Lowest level of a decomino with repulsive, hard and free walls

· A · B ·
C D E F G
· H I J ·

In the union of these 10 unit squares, a particle has the energy ∫|∇ψ|² + ∮αψ², so that ∂ψ/∂n + αψ = 0 on the boundary. Here α = 0 (free, or Neumann) along the left of C and the right of B; α = ∞ (hard, ψ = 0) along the top of A, the right of G and the top of G; and α = 0.5 on every other wall. Bound the lowest eigenvalue λ, in the continuum. Where is the coarse lower bound's slack?

Bounds are rounded outwards (lower ones down, upper ones up). Gaps come from the printed bounds.

Along a straight run of squares, the energy per unit probability is at least the lowest level of an interval with the same length and end coefficients.

direction | runs | length | α at the ends | level ≥
along x | A | 1 | 0.5, 0.5 | 0.921
along x | B | 1 | 0, 0.5 | 0.426
along x | CDEFG | 5 | 0, ∞ | 0.098
along x | HIJ | 3 | 0.5, 0.5 | 0.264
along y | ADH | 3 | 0.5, ∞ | 0.525
along y | BFJ | 3 | 0.5, 0.5 | 0.264
along y | C | 1 | 0.5, 0.5 | 0.921
along y | EI | 2 | 0.5, 0.5 | 0.426
along y | G | 1 | 0.5, ∞ | 3.373

No square's two runs are cheaper than F's, so slicing gives λ ≥ 0.362.

From above, try a piecewise bilinear ψ with these corner values:

 ·  0  0  2  5  ·
13 12 12  9  0  0
12 15 18 15  8  0
 · 12 15 13  9  ·

Summed over A to J, ∫|∇ψ|² = (864 + 204 + 28 + 144 + 270 + 682 + 256 + 108 + 76 + 192)/6 = 1412/3 and ∫ψ² = (1728 + 642 + 6094 + 7380 + 6696 + 2644 + 256 + 8154 + 8410 + 4650)/36 = 23327/18. The integral of ψ² is 1372 where α = 0.5. So λ ≤ 20820/23327 ≤ 0.8926.

Hersch's method gives each shared edge its own number p, and adds p∫ψ² over that edge to the energy on one side and −p∫ψ² on the other, which changes nothing in total. Each square then separates into intervals with these Robin coefficients at their ends (α at walls), and λ is at least the lowest square's level. The table gives each interval's two coefficients and its ground state, with rounded constants and coordinates measured within the square, and adds up the exact levels, each rounded down.

square | x ends: ground state | y ends: ground state | level ≥
A | (0.5, 0.5): cos(0.960x − 0.48) | (−1.06, ∞): sinh(0.427(1−y)) | 0.921 − 0.183 = 0.738
B | (0.5, 0): cos(0.653(1−x)) | (−0.09, 0.5): cos(0.566y + 0.16) | 0.426 + 0.320 = 0.746
C | (0, −0.17): cosh(0.424x) | (0.5, 0.5): cos(0.960y − 0.48) | −0.181 + 0.921 = 0.740
D | (0.17, −0.18): cosh(0.202x + 1.2) | (0.01, 1.06): cos(0.886y − 0.011) | −0.041 + 0.784 = 0.743
E | (0.18, 0.16): cos(0.575x − 0.30) | (−0.01, 0.5): cos(0.644y + 0.016) | 0.330 + 0.415 = 0.745
F | (−0.16, 1.75): sin(0.916(1−x) + 0.48) | (−0.17, 0.09): cosh(0.313(1−y) + 0.30) | 0.838 − 0.098 = 0.740
G | (−1.75, ∞): sinh(1.62(1−x)) | (0.5, ∞): sin(1.84(1−y)) | −2.617 + 3.373 = 0.756
H | (0.5, −0.08): cos(0.577x − 0.71) | (0.5, −0.01): cos(0.644y − 0.66) | 0.332 + 0.415 = 0.747
I | (0.08, 0.24): cos(0.553x − 0.14) | (0.5, 0.01): cos(0.662y − 0.65) | 0.305 + 0.438 = 0.743
J | (−0.24, 0.5): cos(0.359x + 0.59) | (0.5, 0.17): cos(0.783y − 0.57) | 0.128 + 0.612 = 0.740

Hence λ ≥ 0.738, set by A. Subdividing tightens this. Each row below uses the optimal p on its grid for the lower bound, and Rayleigh–Ritz with piecewise biquadratic functions for the upper one. Graded parts grow as 1:3:5:… from both ends.

parts per side | numbers p | functions | lower | upper | gap/upper | time
1 | 11 | 51 | 0.744 | 0.815 | 8.7% | 6 ms
2 equal | 62 | 183 | 0.760 | 0.806 | 5.7% | 20 ms
4 graded | 284 | 687 | 0.777 | 0.797 | 2.5% | 30 ms
8 graded | 1208 | 2655 | 0.7859 | 0.7939 | 1.0% | 80 ms
16 graded | 4976 | 10431 | 0.7893 | 0.7927 | 0.43% | 0.4 s

With undivided squares, the best p makes all 10 levels equal, and their Lagrange multipliers act as probabilities. On the best trial state the 10 inequalities have a total slack of 0.7927 − 0.744 ≈ 0.049. The shares, uncertified, are:

square | multiplier | trial probability | slack
I | 16.5% | 17.4% | 0.5%
E | 16.1% | 15.6% | 7.6%
H | 13.9% | 15.4% | 0.4%
D | 12.7% | 14.5% | 4.9%
C | 9.5% | 11.4% | 3.4%
J | 11.0% | 10.7% | 3.6%
F | 10.0% | 7.9% | 30.2%
B | 7.3% | 3.8% | 38.7%
A | 2.2% | 2.7% | 1.4%
G | 0.8% | 0.6% | 9.3%